Density-matrix bounds for HPCHCHPH as it twists about C1–P1, (6e, 6o)

The model geometry is planar C2h, with these bond lengths in Å: C1–P1, C2–P2 1.70; C1–C2 1.43; P1–H1, P2–H4 1.43; C1–H2, C2–H3 1.09. Angles: P1–C1–C2 122°, H2–C1–C2 117°, H1–P1–C1 97°. Dihedrals: P1–C1–C2–P2 180°, H1–P1–C1–C2 180°. From there the two halves turn rigidly about C1–P1, until the dihedral H1–P1–C1–C2 is θ = 0°, 30°, 60°, 90°, 120°, 150° and 180°. At each point H is the Coulomb Hamiltonian of 6 electrons in the 6 natural orbitals of a singlet CASSCF/6-31G solution, with 20 inner orbitals kept full. This finite model is defined by its integrals in double precision, and its lower bounds say nothing about the continuum.

Orbitals at 180° (main atomic weights):
1: σ(C1–P1); P1 3p 45%, C1 2p 38%
2: π(C–P, C–C); C1 2p 39%, C2 2p 30%, P1 3p 21%
3: π(C–P); P2 3p 42%, P1 3p 31%
4: π*(C–P); P2 3p 38%, P1 3p 30%, C2 2p 20%
5: π*(C–P, C–C); C1 2p 41%, C2 2p 32%
6: σ*(C1–P1); P1 3p 46%, C1 2p 25%

E(θ) is H's lowest singlet eigenvalue, in millihartree (mEh) from −759.318 hartree. The correlation energy will mean its depth below the restricted Hartree–Fock solution of H that is reached from Φ, the closed-shell determinant of these orbitals with most weight in that state. How do the lower bounds hold up along this path, and do MP2 or coupled cluster fall below them?

Energy bounds are rounded outwards (lower ones down, upper ones up), and MP2, CCSD and CCSD(T) energies towards E. The bounds' gaps, and the percentages that follow, come from the printed numbers.

⟨H⟩ is linear in the one- and two-electron density matrices (the moments), so its minimum under conditions that every state obeys is a lower bound, here certified in interval arithmetic. The minimizing moments are called the optimum. With annihilators a, occupations n = a†a and their total N, ⟨B†B⟩ ≥ 0 for any linear combination B of monomials aa (D), a†a† (Q) or a†a (G). For aaa (T1) or a†aa (T2), the three-electron terms cancel in ⟨B†B + BB†⟩ ≥ 0. The moments are spin-invariant, and obey the sum rules ⟨X(N − 6)⟩ = ⟨XS_z⟩ = 0 for X = 1 or a†a.

Full CI gives the trial state Ψ, which is numerically exact, so the gaps below are the lower bounds' own slack.
θ | natural occupations | weight of Φ | correlation energy | E ≤
0° | 1.97 1.91 1.80 0.20 0.08 0.03 | 0.85 | 90.8 | −89.272
30° | 1.97 1.91 1.78 0.22 0.09 0.03 | 0.84 | 92.5 | −77.827
60° | 1.98 1.90 1.65 0.35 0.10 0.02 | 0.77 | 101 | −47.664
90° | 1.98 1.88 1.01 0.99 0.12 0.02 | 0.45 | 149 | −26.066
120° | 1.98 1.90 1.65 0.36 0.10 0.02 | 0.77 | 101 | −50.026
150° | 1.97 1.91 1.78 0.22 0.09 0.03 | 0.84 | 92.5 | −79.990
180° | 1.97 1.91 1.81 0.20 0.08 0.03 | 0.85 | 90.8 | −91.297

Lower bounds, with each gap as a share of the correlation energy:
θ | DQ | DQG | DQG+T1 | DQG+T1+T2
0° | −288.9 (220%) | −95.91 (7.3%) | −90.503 (1.4%) | −89.487 (0.24%)
30° | −278 (216%) | −84.83 (7.6%) | −79.093 (1.4%) | −78.042 (0.23%)
60° | −247.5 (198%) | −55.62 (7.9%) | −49.078 (1.4%) | −47.870 (0.20%)
90° | −227 (135%) | −32.88 (4.6%) | −26.841 (0.52%) | −26.162 (0.064%)
120° | −253 (201%) | −57.99 (7.9%) | −51.449 (1.4%) | −50.237 (0.21%)
150° | −282 (218%) | −86.99 (7.6%) | −81.261 (1.4%) | −80.208 (0.24%)
180° | −292 (221%) | −97.88 (7.3%) | −92.528 (1.4%) | −91.513 (0.24%)
mean seconds | 0.06 | 0.1 | 0.2 | 1.4

Next is the DQG optimum, uncertified. An eigenvalue is the least value of a condition's mean square over B with coefficients of norm 1 (– if above −10⁻⁵).
θ | DQG gap | largest difference from Ψ's occupations | T1 eigenvalue | T2 eigenvalue | gap closed by T1
0° | 6.638 | 0.019 | −0.0089 | −0.013 | 81%
30° | 7.003 | 0.019 | −0.0089 | −0.013 | 82%
60° | 7.956 | 0.0063 | −0.0096 | −0.014 | 82%
90° | 6.814 | 0.0052 | −0.011 | −0.019 | 89%
120° | 7.964 | 0.0056 | −0.0097 | −0.014 | 82%
150° | 7.00 | 0.019 | −0.0088 | −0.013 | 82%
180° | 6.583 | 0.019 | −0.0090 | −0.013 | 81%

At 90°, Ψ has the leading weights |222000⟩ 0.454, |220200⟩ 0.446, |211110⟩ 0.053 (digits are occupations of that point's natural orbitals, in order). The DQG optimum violates T1, for example on orbitals 2 [π(C1–C2, C2–P2)], 3, 4 [nonbonding] and 5 [π*(C1–C2, C2–P2)]. Take B₁ = a₃↑a₂↓a₂↑, B₂ = a₅↓a₅↑a₃↑ and B₃ = a₅↑a₄↓a₂↑ (braces are anticommutators).
rounded mean of | Ψ | DQG
{B₁†, B₁} = n₂↑n₂↓n₃↑ + (1−n₂↑)(1−n₂↓)(1−n₃↑) = 1 − n₂↑ − n₂↓ − n₃↑ + n₂↑n₂↓ + n₂↑n₃↑ + n₂↓n₃↑ | 0.475 | 0.487
{B₂†, B₂} = n₃↑n₅↑n₅↓ + (1−n₃↑)(1−n₅↑)(1−n₅↓) | 0.467 | 0.481
{B₃†, B₃} = n₂↑n₄↓n₅↑ + (1−n₂↑)(1−n₄↓)(1−n₅↑) | 0.037 | 0.022
{B₁†, B₂} = [n₃↑ + (1−n₃↑)]a†₂↑a†₂↓a₅↓a₅↑ = a†₂↑a†₂↓a₅↓a₅↑ | −0.161 | −0.197
{B₁†, B₃} = [n₂↑ + (1−n₂↑)]a†₂↓a†₃↑a₅↑a₄↓ = a†₂↓a†₃↑a₅↑a₄↓ | 0.106 | 0.099
{B₂†, B₃} = −[n₅↑ + (1−n₅↑)]a†₃↑a†₅↓a₄↓a₂↑ = −a†₃↑a†₅↓a₄↓a₂↑ | −0.106 | −0.098
For B = B₁ − B₂ − 6B₃, the last column gives ⟨B†B + BB†⟩ = 0.487 + 0.481 + 36×0.022 + 2×0.197 − 12×0.099 − 12×0.098 = −0.210, against 0.052 in Ψ. Alone, this 3×3 block, the better of two tried, gives E ≥ −32.58, closing 4.4% of the gap.

At 120°, where the DQG gap is largest in mEh, Ψ has the leading weights |222000⟩ 0.769, |220200⟩ 0.141, |211110⟩ 0.051. The DQG optimum violates T2, for example on orbitals 2 [π(C1–C2, C2–P2)], 3, 4 [mixed] and 5 [π*(C1–C2, C2–P2)]. Take B₁ = a†₃↓a₄↑a₃↑ and B₂ = a†₃↓a₅↑a₂↑.
rounded mean of | Ψ | DQG
{B₁†, B₁} = n₃↑(1−n₃↓)n₄↑ + (1−n₃↑)n₃↓(1−n₄↑) = n₃↓ − n₃↑n₃↓ + n₃↑n₄↑ − n₃↓n₄↑ | 0.036 | 0.028
{B₂†, B₂} = n₂↑(1−n₃↓)n₅↑ + (1−n₂↑)n₃↓(1−n₅↑) | 0.004 | 0.000
{B₁†, B₂} = [(1−n₃↓) + n₃↓]a†₃↑a†₄↑a₅↑a₂↑ = a†₃↑a†₄↑a₅↑a₂↑ | −0.009 | −0.013
In the last column B₂ has a mean square of about zero, which by Cauchy–Schwarz leaves no room for such a cross term. For B = B₁ + 2B₂, ⟨B†B + BB†⟩ = 0.028 + 4×0.000 − 4×0.013 = −0.024, against 0.016 in Ψ. Alone, this 2×2 block gives E ≥ −57.67, closing 4.0% of the gap.

That optimum also violates T1, for example on orbitals 2 [π(C1–C2, C2–P2)], 3, 4 [mixed] and 5 [π*(C1–C2, C2–P2)]. Take B₁ = a₅↑a₄↓a₂↑ and B₂ = a₄↓a₄↑a₃↑.
rounded mean of | Ψ | DQG
{B₁†, B₁} = n₂↑n₄↓n₅↑ + (1−n₂↑)(1−n₄↓)(1−n₅↑) = 1 − n₂↑ − n₄↓ − n₅↑ + n₂↑n₄↓ + n₂↑n₅↑ + n₄↓n₅↑ | 0.036 | 0.024
{B₂†, B₂} = n₃↑n₄↑n₄↓ + (1−n₃↑)(1−n₄↑)(1−n₄↓) | 0.004 | 0.001
{B₁†, B₂} = −[n₄↓ + (1−n₄↓)]a†₂↑a†₅↑a₄↑a₃↑ = −a†₂↑a†₅↑a₄↑a₃↑ | 0.009 | 0.013
In the last column the cross term's size exceeds the Cauchy–Schwarz limit √(0.024×0.001) = 0.005. For B = B₁ − 2B₂, ⟨B†B + BB†⟩ = 0.024 + 4×0.001 − 4×0.013 = −0.024, against 0.016 in Ψ. Alone, this 2×2 block gives E ≥ −57.71, closing 3.5% of the gap.

At 180°, Ψ has the leading weights |222000⟩ 0.851, |220200⟩ 0.067, |211110⟩ 0.042. The DQG optimum violates T2, for example on orbitals 2 [π(C–P, C–C)], 3 [π(C–P)] and 5 [π*(C–P, C–C)]. Take B₁ = a†₂↓a₅↑a₃↑ and B₂ = a†₃↓a₅↑a₂↑.
rounded mean of | Ψ | DQG
{B₁†, B₁} = (1−n₂↓)n₃↑n₅↑ + n₂↓(1−n₃↑)(1−n₅↑) = n₂↓ − n₂↓n₃↑ − n₂↓n₅↑ + n₃↑n₅↑ | 0.079 | 0.091
{B₂†, B₂} = n₂↑(1−n₃↓)n₅↑ + (1−n₂↑)n₃↓(1−n₅↑) | 0.009 | 0.002
{B₁†, B₂} = −[n₅↑ + (1−n₅↑)]a†₃↑a†₃↓a₂↓a₂↑ = −a†₃↑a†₃↓a₂↓a₂↑ | −0.022 | −0.029
In the last column the cross term's size exceeds the Cauchy–Schwarz limit √(0.091×0.002) = 0.013. For B = B₁ + 3B₂, ⟨B†B + BB†⟩ = 0.091 + 9×0.002 − 6×0.029 = −0.065, against 0.028 in Ψ. Alone, this 2×2 block gives E ≥ −97.58, closing 4.6% of the gap.

That optimum also violates T1, for example on orbitals 2 [π(C–P, C–C)], 3 [π(C–P)] and 4 [π*(C–P)]. Take B₁ = a₄↑a₂↓a₂↑ and B₂ = a₄↑a₃↓a₃↑.
rounded mean of | Ψ | DQG
{B₁†, B₁} = n₂↑n₂↓n₄↑ + (1−n₂↑)(1−n₂↓)(1−n₄↑) = 1 − n₂↑ − n₂↓ − n₄↑ + n₂↑n₂↓ + n₂↑n₄↑ + n₂↓n₄↑ | 0.079 | 0.087
{B₂†, B₂} = n₃↑n₃↓n₄↑ + (1−n₃↑)(1−n₃↓)(1−n₄↑) | 0.009 | 0.005
{B₁†, B₂} = [n₄↑ + (1−n₄↑)]a†₂↑a†₂↓a₃↓a₃↑ = a†₂↑a†₂↓a₃↓a₃↑ | 0.022 | 0.029
In the last column the cross term's size exceeds the Cauchy–Schwarz limit √(0.087×0.005) = 0.021. For B = B₁ − 3B₂, ⟨B†B + BB†⟩ = 0.087 + 9×0.005 − 6×0.029 = −0.042, against 0.028 in Ψ. Alone, this 2×2 block gives E ≥ −97.75, closing 2.0% of the gap.

MP2, CCSD (iterated from the CISD amplitudes) and CCSD(T) are floating-point values for the same H, on the restricted Hartree–Fock solution that Φ relaxes to. A value below a lower bound is marked with the first rung that shows it. A ? means that the printed bounds do not decide. Unmarked values lie above E.
θ | HOMO–LUMO gap (hartree) | MP2 | CCSD | CCSD(T)
0° | 0.32 | −57.6 | −89.01 | −89.276 ?
30° | 0.31 | −44.5 | −77.650 | −77.931 ?
60° | 0.27 | −5.6 | −48.10 < DQG+T1+T2 | −48.51 < DQG+T1+T2
90° | 0.18 | 61.6 | −30.0 < DQG+T1 | −35.1 < DQG
120° | 0.27 | −7.9 | −50.46 < DQG+T1+T2 | −50.89 < DQG+T1+T2
150° | 0.31 | −46.7 | −79.814 | −80.097 ?
180° | 0.32 | −59.7 | −91.01 | −91.289
CCSD is below this H's exact energy at 60°, 90° and 120°, at 90° by at least −26.162 − (−30.0) = 3.838 mEh (2.6% of the correlation energy). CCSD(T) is below this H's exact energy at 60°, 90° and 120°, at 90° by at least −26.162 − (−35.1) = 8.938 mEh (6.0% of the correlation energy).

One point's lower bound and another's upper bound enclose E(90°) − E(180°), which the trial energies put at 65.231.
conditions | at least | at most | width over that
DQG | −32.88 − (−91.297) = 58.417 | −26.066 − (−97.88) = 71.814 | 21%
DQG+T1 | −26.841 − (−91.297) = 64.456 | −26.066 − (−92.528) = 66.462 | 3.1%
DQG+T1+T2 | −26.162 − (−91.297) = 65.135 | −26.066 − (−91.513) = 65.447 | 0.48%
DQG+T1 proves that 180° is the lowest of these points in this orbital space, whereas DQG cannot rule out 0°.